Ground-space overlaps and the gap of a qubit chain with a matrix-product ground state

On an infinite chain with the states |0⟩, |1⟩, Ω has amplitudes ⋯A(s₁)A(s₂)⋯, where
A(0) = [[2,−2], [−2,−1]]
A(1) = [[1,3], [0,1]]
In H = Σhᵢ, each h projects 3 adjacent sites on the kernel of their density matrix in Ω. Bound the bulk gap Δ.

All bounds are rounded outwards (lower ones down, upper ones up). Percentages come from the printed bounds.

The entries of A(s₁)A(s₂)A(s₃) give the 3-site states that occur in Ω:
(1,1): 20|000⟩ + 8|001⟩ − 4|010⟩ + 2|011⟩ + 2|100⟩ − 4|101⟩ − 10|110⟩ + |111⟩
(1,2): −14|000⟩ + 22|001⟩ − 8|010⟩ + 10|011⟩ + 13|100⟩ − 17|101⟩ − 8|110⟩ + 9|111⟩
(2,1): −14|000⟩ − 2|001⟩ + 10|010⟩ − 2|011⟩ − 2|100⟩ − 2|101⟩ − 2|110⟩
(2,2): −|000⟩ − |001⟩ + 11|010⟩ − 13|011⟩ + 5|100⟩ − 7|101⟩ − |110⟩ + |111⟩
They span 4 of 8 dimensions. Products of length 2 span all 2×2 matrices and 3 sites have exactly 4 zero-energy states. So on any longer stretch those differ only by their end indices, and Ω is the infinite chain's only one.

Lower bounds. Let εₘ be the least nonzero level of m consecutive terms with open ends. Terms more than 2 apart commute, so their products are ≥ 0, and ‖h‖ ≤ 1. Squaring the block and adding its translates, as Knabe did, then gives Δ ≥ (mεₘ − 2²)/(m − 2), which no length below makes positive. A semidefinite program also finds a γ for which H² − γH splits into positive m-term pieces and positive distant products, so Δ ≥ γ.
m | largest matrix | εₘ ≥ | unknowns in the program | γ | seconds
3 | 32 | 0.5689 | 78 | 0.174 | 0.03
4 | 64 | 0.5354 | 406 | 0.178 | 0.1
5 | 128 | 0.4032 | 1830 | 0.1922 | 2
6 | 256 | 0.3819 | – | not run | 0.03
7 | 512 | 0.3257 | – | not run | 0.2
8 | 1024 | 0.3120 | – | not run | 1

The transfer map E(X) = ΣA(s)XA(s)ᵀ is [[5,−1,−1,13], [−4,−1,4,5], [−4,4,−1,5], [4,2,2,2]] on X₁₁,X₁₂,X₂₁,X₂₂. From (x + 7)(x + 5)(x − 7)(x − 10) = 0 its top eigenvalue is λ = 10, with left eigenvector L = [[4,2], [2,9]] and right R = [[3,−1], [−1,1]]. The next in modulus is 7, so the correlation length is 2.80.

Inner products of n-site ground states are entries of Eⁿ:
E²: [[85,18,18,81], [−12,31,6,−27], [−12,6,31,−27], [12,6,6,76]]
E³: [[605,131,131,1447], [−316,−49,76,−25], [−316,76,−49,−25], [316,158,158,368]]
E⁴: [[7765,2682,2682,12069], [−1788,619,−6,−4023], [−1788,−6,619,−4023], [1788,894,894,6424]]
They fix δ = ‖G_XY G_YZ − G_XYZ‖, where G projects on the zero-energy states of adjacent stretches X, Y, Z. Following Fannes, Nachtergaele and Werner, cover the chain by blocks XY of m terms, s = |X| = |Z| sites apart. Each is at least εₘ(1 − G), and those projectors add up to an operator with gap at least 1 − 2δ. Averaging over the s placements gives Δ ≥ (s/m)εₘ(1 − 2δ):
3+2+3 sites: δ ≤ 0.482, Δ ≥ (3/3)·0.5689·0.036 ≥ 0.0204
3+3+3 sites: δ ≤ 0.497, Δ ≥ (3/4)·0.5354·0.006 ≥ 0.00240
4+3+4 sites: δ ≤ 0.498, Δ ≥ (4/5)·0.4032·0.004 ≥ 0.00129
4+4+4 sites: δ ≤ 0.261, Δ ≥ (4/6)·0.3819·0.478 ≥ 0.121
5+4+5 sites: δ ≤ 0.26, Δ ≥ (5/7)·0.3257·0.48 ≥ 0.111
5+5+5 sites: δ ≤ 0.253, Δ ≥ (5/8)·0.3120·0.494 ≥ 0.0963
Nachtergaele's martingale method instead sorts an excitation by the leftmost site Z at which it leaves the ground space. If YZ has n sites and m terms, X is infinite and δ√n < 1, then Δ ≥ εₘ(1 − δ√n)²/m:
∞+4+1 sites: δ ≤ 0.23, δ√5 ≤ 0.515, Δ ≥ 0.5689·0.485²/3 ≥ 0.0446
∞+5+1 sites: δ ≤ 0.228, δ√6 ≤ 0.559, Δ ≥ 0.5354·0.441²/4 ≥ 0.0260
∞+6+1 sites: δ ≤ 0.115, δ√7 ≤ 0.305, Δ ≥ 0.4032·0.695²/5 ≥ 0.0389
∞+7+1 sites: δ ≤ 0.113, δ√8 ≤ 0.32, Δ ≥ 0.3819·0.68²/6 ≥ 0.0294
∞+8+1 sites: δ ≤ 0.0568, δ√9 ≤ 0.171, Δ ≥ 0.3257·0.829²/7 ≥ 0.0319
∞+9+1 sites: δ ≤ 0.0559, δ√10 ≤ 0.177, Δ ≥ 0.3120·0.823²/8 ≥ 0.0264

One site has density matrix [[129,−19], [−19,41]]/170. A single mode Σₓe^(ikx)(Oₓ − ⟨O⟩)Ω is orthogonal to Ω, so Δ is at most its energy f/S, where f and S are the Fourier sums over all x of ⟨O₀†HOₓ⟩ and of the connected Cₓ = ⟨O₀†Oₓ⟩. Cₓ and S come from unrounded values. Leaving out each O that repeats a bound:
O | ⟨O⟩ | C₀, C₁, C₂ | f | k | S | Δ ≤
|0⟩⟨0| | 129/170 | 0.183, 162/7225, 63/1445 | 0.222 + 0.0242 cos k − 0.0307 cos 2k | 0 | 0.442 | 0.488
|0⟩⟨1| | −19/170 | 0.229, −154/7225, 61/1445 | 0.326 − 0.0174 cos k − 0.0384 cos 2k | π | 0.487 | 0.627
|1⟩⟨0| | −19/170 | 0.746, −154/7225, 61/1445 | 1.359 + 0.02969 cos k − 0.1768 cos 2k | π | 1.004 | 1.15
Optimizing a plane wave of one tensor that replaces the A's on 1, 2, 3, 4, 5, 6 sites (4, 8, 16, 32, 64, 128 parameters, 0.09 s) gives Δ ≤ 0.2016, 0.2016, 0.2015, 0.2015, 0.2015, 0.2015 at k = π.

So 0.1922 ≤ Δ ≤ 0.2015, a width of 4.6% of the upper bound. Overlapping blocks reach 60% of the upper bound, and the martingale method 22%.